Bound states of a network with seven attractive vertices and four leads

The wires are AC, DL, EG, GJ, IK of length 1; AB, AD, CE, CF, EH, FI, JL of length 2. Half-infinite leads start at C, D and G (two of them). A continuous ψ has the energy ∫ψ′² + Σαψ(vertex)², with α = −3 at A, I, K and L; α = −2 at B, G and H; α = 0 at D and E; α = 2 at C, F and J. Count the levels λ = −κ² below the continuum, and bound them.

Bounds on λ and κ are rounded outwards (lower ones down, upper ones up), and for the supersolution κ coth κℓ is rounded down and κ/sinh κℓ up. Percentages and factors come from the printed bounds, and are rounded up.

For given vertex values, named after the vertices, the least energy is approached with ψ linear on the wires and nearly constant on the leads:

−A² − 3B²/2 + 4C² + 3D²/2 + 2E² + 3F² − 3H²/2 − 3I²/2 + 7J²/2 − 2K² − 3L²/2 − AB − 2AC − AD − CE − CF − 2DL − 2EG − EH − FI − 2GJ − 2IK − JL
= −(3/2)(B + A/3)² − (3/2)(H + E/3)² − 2(K + I/2)² − (I + F/2)² + (13/4)(F − 2C/13)² − (5/6)(A + 6C/5 + 3D/5)² + (333/65)(C + 13D/111 − 65E/666)² + (64/37)(D + 13E/384 − 37L/64)² + (1625/768)(E − 768G/1625 + 2L/125)² − (768/1625)(G + 1625J/768 − 13L/384)² + (4313/768)(J − 410L/4313)² − (55091/25878)L².

With seven negative squares, there are exactly seven negative levels.

Cutting every wire at its midpoint lowers all levels, and forcing ψ = 0 at a vertex's neighbours raises the lowest. Either way, each attractive vertex is left at the centre of a star, whose κ solves one equation.

vertex | cut star | pinned star
A | κ[tanh(κ/2) + 2 tanh(κ)] = 3, κ ≤ 1.305 | κ[coth(κ) + 2 coth(2κ)] = 3, κ ≥ 0.828
B, H | κ[tanh(κ)] = 2, κ ≤ 2.066 | κ[coth(2κ)] = 2, κ ≥ 1.99
G | κ[2 + 2 tanh(κ/2)] = 2, κ ≤ 0.739 | unbound: Σ1/ℓ = 2 ≥ 2
I, L | κ[tanh(κ/2) + tanh(κ)] = 3, κ ≤ 1.803 | κ[coth(κ) + coth(2κ)] = 3, κ ≥ 1.4
K | κ[tanh(κ/2)] = 3, κ ≤ 3.244 | κ[coth(κ)] = 3, κ ≥ 2.98

So −10.6 ≤ λ₁ ≤ −8.88.

For given vertex values, the least energy plus κ²∫ψ² is a quadratic form. Its matrix Q has the diagonal α + κ×(leads) + Σκ coth κℓ and the off-diagonals −κ/sinh κℓ. At κ = 3.02, (κ coth κℓ, κ/sinh κℓ) is (3.034, 0.296) for ℓ = 1; (3.020, 0.015) for ℓ = 2. Rounded down and applied to (1, 1, 1, 1, 1, 1, 1, 1, 2, 1, 20, 1), Q gives

A: 6.074×1 − 0.015×(1 + 1) − 0.296×1 = 5.748
B: 1.020×1 − 0.015×1 = 1.005
C: 14.094×1 − 0.296×1 − 0.015×(1 + 1) = 13.768
D: 9.074×1 − 0.015×1 − 0.296×1 = 8.763
E: 9.074×1 − 0.015×(1 + 1) − 0.296×1 = 8.748
F: 8.040×1 − 0.015×(1 + 2) = 7.995
G: 10.108×1 − 0.296×(1 + 1) = 9.516
H: 1.020×1 − 0.015×1 = 1.005
I: 3.054×2 − 0.015×1 − 0.296×20 = 0.173
J: 8.054×1 − 0.296×1 − 0.015×1 = 7.743
K: 0.034×20 − 0.296×2 = 0.088
L: 3.054×1 − 0.296×1 − 0.015×1 = 2.743

Such a positive vector with no negative row (a supersolution) makes Q positive semidefinite, so λ₁ ≥ −9.1204. In general Q has one negative pivot for each level below −κ². Take the pivots from A to L.

At κ = 3.015 they are 6.06, 1.02, 14.1, 9.06, 9.06, 8.03, 10.1, 1.02, 3.04, 8.04, 0.00067, 3.03, and at 3.014 the negative one is K's −0.00036, so −9.0903 ≤ λ₁ ≤ −9.0841.
At κ = 2.001 they are 3.08, 0.00060, 9.70, 6.07, 6.08, 6.00, 6.10, 0.0014, 1.08, 6.03, −1.21, 1.03, and at 2 the negative ones are B's −0.00040 and K's −1.2, so −4.0041 ≤ λ₂ ≤ −4.0000.
At κ = 2 they are 3.08, −0.00040, 10.4, 6.08, 6.08, 6.00, 6.10, 0.00045, 1.08, 6.03, −1.21, 1.03, and at 1.999 the negative ones are B's −0.0014, H's −0.00055 and K's −1.2, so −4.0000 ≤ λ₃ ≤ −3.9960.
At κ = 1.473 they are 1.60, −0.534, 7.76, 4.58, 4.60, 4.96, 4.11, −0.524, 0.113, 4.99, −5.87, 0.0017, and at 1.472 the negative ones are B's −0.53, H's −0.53, K's −5.9 and L's −0.00023, so −2.1698 ≤ λ₄ ≤ −2.1667.
At κ = 1.165 they are 0.791, −0.879, 6.20, 3.70, 3.78, 4.37, 2.99, −0.827, −0.409, 4.39, 0.0026, −0.584, and at 1.164 the negative ones are B's −0.88, H's −0.83, I's −0.41, K's −0.0032 and L's −0.59, so −1.3573 ≤ λ₅ ≤ −1.3548.
At κ = 0.859 they are 0.067, −2.60, 1.03, −0.636, 3.44, 4.16, 1.96, −1.12, −0.874, 3.75, −0.865, 0.087, and at 0.858 the negative ones are B's −2.7, D's −0.96, H's −1.1, I's −0.88, K's −0.87 and L's −0.21, so −0.7379 ≤ λ₆ ≤ −0.7361.
At κ = 0.312 they are −0.841, −1.18, 5.88, 2.15, 2.12, 3.09, 0.232, −1.75, −1.48, −0.093, −1.31, 0.117, and at 0.311 the negative ones are A's −0.84, B's −1.2, H's −1.7, I's −1.5, J's −0.13, K's −1.3 and L's −0.47, so −0.09735 ≤ λ₇ ≤ −0.09672.

Against those upper bounds, κ² of the deepest cut stars overstates the binding energies by at most 16%, 6.8%, 6.9%, 51%, a factor of 2.4, a factor of 2.4 and a factor of 5.7, and the supersolution, with κ set just above the numerical ground state's, overstates the first by at most 0.40%.